Bound states of a tree with ten attractive vertices and three leads

The wires are BC, DE, DG, GJ, IK of length 1; AB, BD, EF, EH, FI, KL of length 2. Half-infinite leads start at I (two of them) and K. A continuous ψ has the energy ∫ψ′² + Σαψ(vertex)², with α = −2 at A, B, C, D, E, F, G, H, J and K; α = 0 at I and L. Count the levels λ = −κ² below the continuum, and bound them.

Bounds on λ and κ are rounded outwards (lower ones down, upper ones up), and for the supersolution κ coth κℓ is rounded down and κ/sinh κℓ up. Percentages and factors come from the printed bounds, and are rounded up.

For given vertex values, named after the vertices, the least energy is approached with ψ linear on the wires and nearly constant on the leads:

−3A²/2 − C² + D²/2 − F² − 3H²/2 + 3I²/2 − J² − K²/2 + L²/2 − AB − 2BC − BD − 2DE − 2DG − EF − EH − FI − 2GJ − 2IK − KL
= −(3/2)(A + B/3)² − (C + B)² + (7/6)(B − 3D/7)² − (3/2)(H + E/3)² − (J + G)² + (G − D)² − (5/7)(D + 7E/5)² + (47/30)(E − 15F/47)² − (109/94)(F + 47I/109)² + (187/109)(I − 109K/187)² − (405/374)(K + 187L/405)² + (296/405)L².

With seven negative squares, there are exactly seven negative levels.

Cutting every wire at its midpoint lowers all levels, and forcing ψ = 0 at a vertex's neighbours raises the lowest. Either way, each attractive vertex is left at the centre of a star, whose κ solves one equation.

vertex | cut star | pinned star
A, H | κ[tanh(κ)] = 2, κ ≤ 2.066 | κ[coth(2κ)] = 2, κ ≥ 1.99
B, E | κ[tanh(κ/2) + 2 tanh(κ)] = 2, κ ≤ 1.005 | unbound: Σ1/ℓ = 2 ≥ 2
C, J | κ[tanh(κ/2)] = 2, κ ≤ 2.4 | κ[coth(κ)] = 2, κ ≥ 1.91
D | κ[2 tanh(κ/2) + tanh(κ)] = 2, κ ≤ 1.107 | unbound: Σ1/ℓ = 5/2 ≥ 2
F | κ[2 tanh(κ)] = 2, κ ≤ 1.2 | κ[2 coth(2κ)] = 2, κ ≥ 0.957
G | κ[2 tanh(κ/2)] = 2, κ ≤ 1.544 | unbound: Σ1/ℓ = 2 ≥ 2
K | κ[1 + tanh(κ/2) + tanh(κ)] = 2, κ ≤ 0.926 | κ[1 + coth(κ) + coth(2κ)] = 2, κ ≥ 0.368

So −5.76 ≤ λ₁ ≤ −3.96.

For given vertex values, the least energy plus κ²∫ψ² is a quadratic form. Its matrix Q has the diagonal α + κ×(leads) + Σκ coth κℓ and the off-diagonals −κ/sinh κℓ. At κ = 2.07, (κ coth κℓ, κ/sinh κℓ) is (2.136, 0.531) for ℓ = 1; (2.071, 0.066) for ℓ = 2. Rounded down and applied to (1, 1, 4, 1, 1, 1, 5, 1, 1, 20, 1, 1), Q gives

A: 0.071×1 − 0.066×1 = 0.005
B: 4.278×1 − 0.066×(1 + 1) − 0.531×4 = 2.022
C: 0.136×4 − 0.531×1 = 0.013
D: 4.343×1 − 0.066×1 − 0.531×(1 + 5) = 1.091
E: 4.278×1 − 0.531×1 − 0.066×(1 + 1) = 3.615
F: 2.142×1 − 0.066×(1 + 1) = 2.01
G: 2.272×5 − 0.531×(1 + 20) = 0.209
H: 0.071×1 − 0.066×1 = 0.005
I: 8.347×1 − 0.066×1 − 0.531×1 = 7.75
J: 0.136×20 − 0.531×5 = 0.065
K: 4.277×1 − 0.531×1 − 0.066×1 = 3.68
L: 2.071×1 − 0.066×1 = 2.005

Such a positive vector with no negative row (a supersolution) makes Q positive semidefinite, so λ₁ ≥ −4.2849. In general Q has one negative pivot for each level below −κ². Take the pivots from A to L.

At κ = 2.062 they are 0.063, 4.19, 0.062, 4.32, 4.19, 2.13, 2.19, 0.062, 8.31, 0.00017, 4.22, 2.06, and at 2.061 the negative one is J's −0.00098, so −4.2519 ≤ λ₁ ≤ −4.2477.
At κ = 2.01 they are 0.011, 3.64, 0.00095, 4.05, 4.03, 2.02, 2.09, 0.010, 8.11, −0.060, 4.07, 2.01, and at 2.009 the negative ones are C's −0.0012 and J's −0.061, so −4.0401 ≤ λ₂ ≤ −4.0360.
At κ = 2 they are 0.0013, 0.076, −3.93, 4.15, 4.00, 2.00, 2.07, −8.5×10⁻⁷, 8.08, 0.077, 4.04, 2.00, and at 1.999 the negative ones are B's −11, H's −0.0010 and J's −0.073, so −4.0000 ≤ λ₃ ≤ −3.9960.
At κ = 1.99 they are −0.0086, 4.69, 0.00027, 3.83, 3.97, 1.98, 2.05, −0.010, 8.03, −0.084, 4.01, 1.99, and at 1.989 the negative ones are A's −0.0096, C's −0.0016, H's −0.011 and J's −0.085, so −3.9601 ≤ λ₄ ≤ −3.9561.
At κ = 1.014 they are −0.950, 1.50, −1.16, 1.66, 0.989, 0.025, −0.540, −0.834, 4.65, 0.165, 0.156, 0.576, and at 1.013 the negative ones are A's −0.95, C's −1.2, G's −0.60, H's −0.84 and K's −11, so −1.0282 ≤ λ₅ ≤ −1.0261.
At κ = 0.782 they are −1.15, 1.01, −1.62, 1.19, 0.214, −0.841, −1.07, −1.20, 3.94, 0.015, 0.156, 0.103, and at 0.781 the negative ones are A's −1.1, C's −1.6, F's −0.85, G's −1.1, H's −1.2 and K's −0.45, so −0.6116 ≤ λ₆ ≤ −0.6099.
At κ = 0.617 they are −1.27, 0.708, −2.12, 0.889, −0.406, −0.158, 7.50, −1.40, 3.31, −0.897, 0.212, 0.0059, and at 0.616 the negative ones are A's −1.3, C's −2.1, E's −0.41, F's −0.16, H's −1.4, J's −0.90 and L's −0.0044, so −0.3807 ≤ λ₇ ≤ −0.3794.

Against those upper bounds, κ² of the deepest cut stars overstates the binding energies by at most 36%, 43%, 6.9%, 7.9%, a factor of 2.4, a factor of 2.4 and a factor of 3.3, and the supersolution, with κ set just above the numerical ground state's, overstates the first by at most 0.88%.